Bounds on the spread of a π₁ hole in 4-borylpyridine

4-Borylpyridine, C₅H₆BN, is the planar ring N–CH–CH–C(BH₂)–CH–CH, numbered 1 to 6 in that order, with B7 on C4. The ring atoms lie on a circle in the yz plane, with z pointing from its centre to N1 and numbers increasing from +z towards +y, and outside bonds are radial (120° angles within substituents). Its bonds, and their symmetric copies, are N1–C2 = 1.33, C2–C3 = 1.40, C3–C4 = 1.41, C4–B7 = 1.55, C–H = 1.09 and B–H = 1.19 Å. Ĥ is the Coulomb Hamiltonian of 6 π electrons (42 more are frozen) in 7 orbitals: π₁² π₂² π₃² of Hartree–Fock (RHF) in cc-pVDZ, and the 4 virtual π combinations closest to the STO-3G space. Its rounded integrals define a finite-basis problem, not the continuum one. Energies are in eV, with totals counted from E(RHF) = −271.967 Eh. The Fock levels are π₁ −14.72 (28% on N1), π₂ −10.49 (37% on C4), π₃ −9.47, π₄ 3.62 (47% on B7), π₅ 6.10, π₆ 7.92 (41% on B7) and π₇ 12.54 (24% on C4). Percentages are uncertified weights of orbitals on atoms and, below, of vectors in excitations i → a of the RHF determinant (only the largest are listed).

ψ is the lowest of 260 ¹A₁ states (in C₂v). An electron is suddenly removed from π₁. Bound the probability F(t) that the ion is left less than t above ψ, from k Lanczos steps on the normalized hole state. Their diagonal and off-diagonal elements a_k and b_k are fixed by its first 2k energy moments (ψ comes from an untimed, verified diagonalization). Bounds are rounded outwards. Widths are taken from the printed bounds; other table entries, intermediate steps and diagnostics use unrounded values.

The π₁ spin orbital has occupation 0.9808, and its hole spreads over 250 ²B₁ states with mean a₁ = 15.129, against Koopmans' 14.72. The variance, b₁² = 3.168², is 28% π₂ π₃ → π₅, 14% π₁ π₂ → π₄ and 12% π₂² → π₆. By Cantelli, F(11) ≤ 3.168²/(3.168² + 4.129²) ≈ 0.371 and F(23) ≥ 7.871²/(3.168² + 7.871²) ≈ 0.860.

With a₂ = 21.670 and b₂ = 6.383, the orthonormal polynomials at t = 17 are p₁ = 1.871/3.168 = 0.5906 and p₂ = (−4.670×0.5906 − 3.168)/6.383 = −0.9284. So a line at 17 can hold at most 1/(1 + 0.5906² + 0.9284²) ≈ 0.453. It does so when the Lanczos matrix is extended to 3×3 with the diagonal element 17 − 6.383×0.5906/(−0.9284) ≈ 21.1, which gives the rounded weights 0.5161 at 12.7, 0.4523 at 17 and 0.0316 at 28.2. By the Chebyshev–Markov–Stieltjes inequalities, its weight below t, without and with that line, encloses the true one: F(17) is in [0.515, 0.969]. No gap is needed.

The chain goes on with (a, b) = (31.2, 7.1), (38.0, 11.8), …, and 32 steps take 4 ms. The table bounds F(t), and its last row the most that any cell of a fine partition of the energy axis can hold:
t | k = 1 | k = 2 | k = 4 | k = 8 | k = 16 | k = 32
11 | [0, 0.371] | [0, 0.181] | [0, 0.014] | [0, 0.001] | [0, 0.001] | [0, 0.001]
13 | [0, 0.689] | [0, 0.616] | [0, 0.422] | [0, 0.055] | [0, 0.005] | [0, 0.001]
14 | [0, 0.888] | [0, 0.884] | [0.327, 0.770] | [0.686, 0.727] | [0.716, 0.721] | [0.719, 0.720]
15 | [0, 0.999] | [0.111, 0.940] | [0.606, 0.783] | [0.712, 0.731] | [0.719, 0.722] | [0.719, 0.720]
16 | [0.070, 1] | [0.340, 0.957] | [0.670, 0.802] | [0.717, 0.739] | [0.719, 0.727] | [0.719, 0.720]
17 | [0.258, 1] | [0.515, 0.969] | [0.696, 0.835] | [0.718, 0.762] | [0.719, 0.752] | [0.731, 0.735]
19 | [0.598, 1] | [0.702, 0.988] | [0.723, 0.970] | [0.727, 0.961] | [0.745, 0.925] | [0.754, 0.807]
23 | [0.860, 1] | [0.860, 1] | [0.946, 0.995] | [0.960, 0.992] | [0.970, 0.989] | [0.979, 0.984]
any one line | ≤ 1 | ≤ 0.91 | ≤ 0.76 | ≤ 0.73 | ≤ 0.73 | ≤ 0.72

Diagonalization (uncertified) finds the main lines 0.72 at 13.34 (69% π₁ hole), 0.022 at 17.37 (25% π₂² → π₄), 0.17 at 19.14 (23% π₂ π₃ → π₅) and 0.025 at 19.78 (20% π₁ π₃ → π₅). The widest interval left, at t = 19, is 0.14 eV from the line at 19.14. By k = 32, at least 28% of the π₁ hole is provably outside its strongest line.

For each hole, the same bounds on F at a window's two ends bound the weight in it:
hole | occupation | a₁ | b₁ | k | heaviest Ritz line | window | weight in it
π₁ | 0.981 | 15.13 | 3.17 | 32 | 0.720 at 13.34 | 11 to 15 | [0.719, 0.720]
π₂ | 0.961 | 11.23 | 3.19 | 32 | 0.936 at 10.44 | 8 to 12 | [0.936, 0.937]
π₃ | 0.960 | 10.22 | 2.85 | 32 | 0.950 at 9.60 | 8 to 12 | [0.950, 0.951]